An acceptor in a spherical valence band under uniaxial strain

The Luttinger parameters are γ₁ = 1 and γ₂ = γ₃ = 0.3. With spin-3/2 matrices J, in effective atomic units, H = 0.875p² − 0.3(p·J)² − 0.25J_z² − 1/r. Enclose E, the lowest level with F_z = L_z + J_z = 1/2 and even parity, in the 3D continuum.

Bounds are rounded outwards (lower ones down, upper ones up). Gaps and percentages come from the printed numbers.

The bands' inverse masses are 0.4 and 1.6. At p = 0 the states J_z = 3/2, 1/2, −1/2, −3/2 have energies −0.5625, −0.0625, −0.0625 and −0.5625, so the lowest edge is E₀ = −0.5625. The kinetic energy is ½p·Gp for a 12×12 matrix G, whose symmetric choice has eigenvalues −0.2 (×4), 1.3 (×6) and 2.5 (×2). The momenta commute, so 0.6iε_abc J_c can be added to G_ab for free, which makes them 0.4 (×10) and 4 (×2).

The kinetic energy is at least 0.2p², and the sector's lowest Coulomb level has n = 1, so E ≥ −1/(2·0.4·1²) − 0.5625 ≥ −1.8125. From above, the trial function e^(−λr) with nℓ, m, spin = 1s, 0, 1/2 has ⟨H⟩ = 0.5λ² − λ − 0.0625, and λ = 1 gives E ≤ −0.5625.

To prove E ≥ ε, show that H − ε has no negative eigenvalue. For a share t of the kinetic energy, write H − ε = [t(p² + λ²)/2 − 1/r] + W. The bracket is diagonal in the Sturmians, which are Coulomb functions with the common exponent λ and ⟨1/r⟩ = 1. Its entries are tλn − 1, with n = radial nodes + ℓ + 1, so only the first few are negative. W is a sum of squares ‖Xψ‖². Projecting each Xψ on a few Sturmians can only lower it, and leaves a finite matrix (Bazley–Fox).

Take t = 0.39, λ = 2.05 and ε = −1.382, so that W = ½p·(G − 0.39)p + diag(0.0000125, 0.5000125, 0.5000125, 0.0000125). Drop the last term, which is positive. Let c₁ to c₇ be ψ's coefficients on (nℓ, m, spin) = (1s, 0, 1/2), (2s, 0, 1/2), (3s, 0, 1/2), (3d, 2, −3/2), (3d, 1, −1/2), (3d, 0, 1/2), (3d, −1, 3/2). The bracket is nonnegative on all others, and on these it gives
  −0.2005c₁² + 0.599c₂² + 1.3985c₃² + 1.3985c₄² + 1.3985c₅² + 1.3985c₆² + 1.3985c₇².
Projected on n ≤ 2, the term in p·(G − t)p adds
  0.4689(c₁ − (√3/3)c₃ + (40√3/61)c₄ − (20√6/61)c₆ + (40√3/61)c₇)²
  + 1.250(c₄ − 0.8519c₅ + 0.6899c₆ − 0.4838c₇)²
  + 0.02525(c₅ − 0.7256c₆ + 0.6831c₇)²
  + 0.02187(c₆ − 0.5553c₇)²
  + 0.01664(c₇)².
The sum has the diagonal 0.268, 0.599, 1.55, 3.25, 2.33, 2.33, 2.33. Eliminating c₇ down to c₁ gives the pivots 2.33, 2.01, 2.06, 2.73, 1.47, 0.599, 0.016. With no negative pivots, E ≥ −1.382.

Now every square is projected on n ≤ N + 1 and ℓ ≤ max ℓ + 1. The upper bound is Rayleigh–Ritz's on n ≤ N, with its own λ, and both are checked in interval arithmetic.
N | max ℓ | functions | λ | t | lower | upper | gap/binding | seconds, given λ
1 | 0 | 1 | 1.6 | 0.39 | −1.07 | −0.56 | 1.5 | 0.09
2 | 1 | 2 | 1.4 | 0.398 | −0.987 | −0.56 | 1.3 | 0.09
3 | 2 | 7 | 1.4 | 0.39 | −0.945 | −0.883 | 0.18 | 0.1
5 | 4 | 21 | 1.4 | 0.36 | −0.923 | −0.8996 | 0.069 | 0.09
7 | 5 | 39 | 1.4 | 0.35 | −0.9132 | −0.9029 | 0.030 | 0.1
10 | 6 | 82 | 1.2 | 0.39 | −0.9080 | −0.90370 | 0.013 | 0.1
14 | 7 | 134 | 1.2 | 0.39 | −0.9057 | −0.90399 | 0.0050 | 0.2
20 | 8 | 260 | 1.2 | 0.39 | −0.90469 | −0.90406 | 0.0018 | 0.3
28 | 10 | 468 | 1.2 | 0.39 | −0.90432 | −0.90407 | 7.3e-4 | 0.8
34 | 12 | 682 | 1.2 | 0.39 | −0.90422 | −0.90407 | 4.4e-4 | 2
The binding energy obeys 0.34157 ≤ E₀ − E ≤ 0.34172, and relative gaps use its lower end. The earlier lower bounds fall short of the best upper one by 266% (heaviest mass) and 140% (the worked projection).

Keeping only the lowest angular momenta, at N = 20 and the same λ, with t searched afresh:
max ℓ | its weight in ψ at N = 34 (uncertified) | lower | upper
0 | 0.72170 | −0.958 | −0.56
2 | 0.27647 | −0.9051 | −0.9025
4 | 0.00182 | −0.90470 | −0.90405
6 | 1.0e-5 | −0.90469 | −0.90406

The best Ritz function's moments (uncertified), with the first trial's in brackets, are ⟨1/r⟩ ≈ 1.43 (1.00), ⟨r⟩ ≈ 1.18 (1.50), ⟨p²⟩ ≈ 3.21 (1.00), ⟨J_z⟩ ≈ 0.425 (0.500) and ⟨J_z²⟩ ≈ 0.757 (0.250).

Other levels, bounded the same way:
sector | level | lower | upper | level − E ≥ | ≤
F_z = 3/2, even | 1 | −1.26521 | −1.26513 | −0.36114 | −0.36091
F_z = 3/2, odd | 1 | −0.78367 | −0.78366 | 0.12040 | 0.12056
F_z = 1/2, odd | 1 | −0.70928 | −0.70927 | 0.19479 | 0.19495

Varying the coefficient of J_z²:
coefficient of J_z² | E₀ | binding at least | at most
0 | 0 | 0.75145 | 0.75154
−0.125 | −9/32 | 0.53896 | 0.53911
−0.25 | −0.5625 | 0.34157 | 0.34172
−0.5 | −1.125 | 0.08104 | 0.08136
−1 | −2.25 | 0.06855 | 0.06856